Mean-field theory and entanglement in the XY model on a star with three arms

Each site has a spin ½ with Pauli matrices X, Y, Z, and a string is a product of these. Is the lowest energy of a product of single-site states also a lower bound on the lowest eigenvalue E₀?
  (a) H = X₁X₂ + X₁X₃ + X₁X₄ + 3Y₁Y₂ + 3Y₁Y₃ + 3Y₁Y₄
  (b) H = −X₁X₂ − 2X₁X₃ − X₁X₄ − Y₁Y₂ − 4Y₁Y₃ − Y₁Y₄

Bounds are rounded outwards (lower ones down, upper ones up). Percentages come from the rounded numbers as printed.

(a) Such a product, with Bloch vectors (xᵢ, yᵢ, zᵢ), has the energy E = x₁x₂ + x₁x₃ + x₁x₄ + 3y₁y₂ + 3y₁y₃ + 3y₁y₄. Each vector has length at most 1, so with one Lagrange multiplier for each site,
  L = 9(x₁² + y₁²) + 3(x₂² + y₂²) + 3(x₃² + y₃²) + 3(x₄² + y₄²) ≤ 18,
and completing the squares gives
  2E + L = 3(y₁ + y₂)² + 3(y₁ + y₃)² + 3(y₁ + y₄)² + (1/3)(x₁ + 3x₂)² + (1/3)(x₁ + 3x₃)² + (1/3)(x₁ + 3x₄)² + 8x₁².
So every product of single-site states, and every mixture of them, has E ≥ −9.

Now allow entanglement, and start from the uniform mixture with Y₁Y₂ = Y₁Y₃ = Y₁Y₄ = −1. With c = cos θ and s = sin θ, U = exp(iθG/2) has U†PU = cP + i·sPG if P anticommutes with G. Apply U in turn for
  G = Z₁X₃Y₄, c₁ = 40/41, s₁ = 9/41
  G = Z₁X₂Y₃, c₂ = 40/41, s₂ = 9/41
  G = Z₁Y₃X₄, c₃ = 40/41, s₃ = 9/41
Only products of the fixed strings have nonzero means in the starting state, so ⟨X₁X₂⟩ = −s₂c₃ = −360/1681, ⟨X₁X₃⟩ = −s₁ = −9/41, ⟨X₁X₄⟩ = −c₂s₃ = −360/1681, ⟨Y₁Y₂⟩ = −c₁c₃ = −1600/1681, ⟨Y₁Y₃⟩ = −c₂c₃ = −1600/1681, ⟨Y₁Y₄⟩ = −c₁c₂ = −1600/1681. This gives ⟨H⟩ = −360/1681 − 9/41 − 360/1681 + 3·(−1600/1681) + 3·(−1600/1681) + 3·(−1600/1681) ≤ −9.2141. That is 2.4% deeper than the bound on products. So mean-field theory gives no lower bound, and every ground state is entangled.

On any set of mutually anticommuting strings P, Σ⟨P⟩² ≤ 1, because the operator Σ⟨P⟩P has the mean Σ⟨P⟩² and squares to that same number. These inequalities can be added with weights. The weighted sets
  1 × {X₁X₃, Y₁Y₂}
  1 × {X₁X₄, Y₁Y₃}
  1 × {X₁X₂, Y₁Y₄}
add up to ⟨X₁X₂⟩² + ⟨X₁X₃⟩² + ⟨X₁X₄⟩² + ⟨Y₁Y₂⟩² + ⟨Y₁Y₃⟩² + ⟨Y₁Y₄⟩² ≤ 3. By Cauchy–Schwarz, with each squared coupling divided by its coefficient in that sum,
  ⟨H⟩² ≤ 3·(1 + 1 + 1 + 9 + 9 + 9) = 90,
so all states have ⟨H⟩ ≥ −3√10 ≥ −9.4869.

Hence −9.4869 ≤ E₀ ≤ −9.2141, a gap of 3.0% of the trial energy's depth below the spectrum's mean (at 0). Numerically (uncertified) E₀ ≈ −9.2915, so the lower bound has 72% of the slack.

(b) Here E = −x₁x₂ − 2x₁x₃ − x₁x₄ − y₁y₂ − 4y₁y₃ − y₁y₄. With
  L = 6(x₁² + y₁²) + (x₂² + y₂²) + 4(x₃² + y₃²) + (x₄² + y₄²) ≤ 12,
we have
  2E + L = (−x₁ + x₂)² + (−x₁ + x₄)² + (−y₁ + y₂)² + 4(−y₁ + y₃)² + (y₁ − y₄)² + (2x₁ − x₃)² + 3x₃².
So every product of single-site states has E ≥ −6.

Now allow entanglement, and take these blocks side by side (unnormalized, with Z = 1 on ↑):
  i|↑↑↑⟩ + 4|↑↑↓⟩ + 2|↑↓↑⟩ − 4i|↑↓↓⟩ + 4|↓↑↑⟩ − 2i|↓↑↓⟩ − 4i|↓↓↑⟩ − |↓↓↓⟩ on sites 1, 2 and 3, with ⟨X₁⟩ = 0, ⟨Y₁⟩ = −24/37, ⟨X₁X₂⟩ = 8/37, ⟨X₁X₃⟩ = 28/37, ⟨Y₁Y₂⟩ = 24/37, ⟨Y₁Y₃⟩ = 36/37
  |↑⟩ − i|↓⟩ on site 4, with ⟨X₄⟩ = 0, ⟨Y₄⟩ = −1
A term's mean is the product of its parts' means in the blocks. This gives ⟨H⟩ = −8/37 − 2·(28/37) − 24/37 − 4·(36/37) − (−24/37)·(−1) = −256/37 ≤ −6.9189. That is 15% deeper than the bound on products, so the ground state is entangled.

The weighted sets
  2 × {X₁X₃, Y₁Y₂}
  3 × {X₁X₂, Y₁Y₃}
  3 × {X₁X₄, Y₁Y₃}
  2 × {X₁X₃, Y₁Y₄}
add up to 3⟨X₁X₂⟩² + 4⟨X₁X₃⟩² + 3⟨X₁X₄⟩² + 2⟨Y₁Y₂⟩² + 6⟨Y₁Y₃⟩² + 2⟨Y₁Y₄⟩² ≤ 10. By Cauchy–Schwarz,
  ⟨H⟩² ≤ 10·(1/3 + 4/4 + 1/3 + 1/2 + 16/6 + 1/2) = 160/3,
so all states have ⟨H⟩ ≥ −4√30/3 ≥ −7.3030.

Hence −7.3030 ≤ E₀ ≤ −6.9189, a gap of 5.6% of the trial energy's depth below the spectrum's mean (at 0). Numerically E₀ ≈ −7.2034, so the upper bound has 74% of the slack.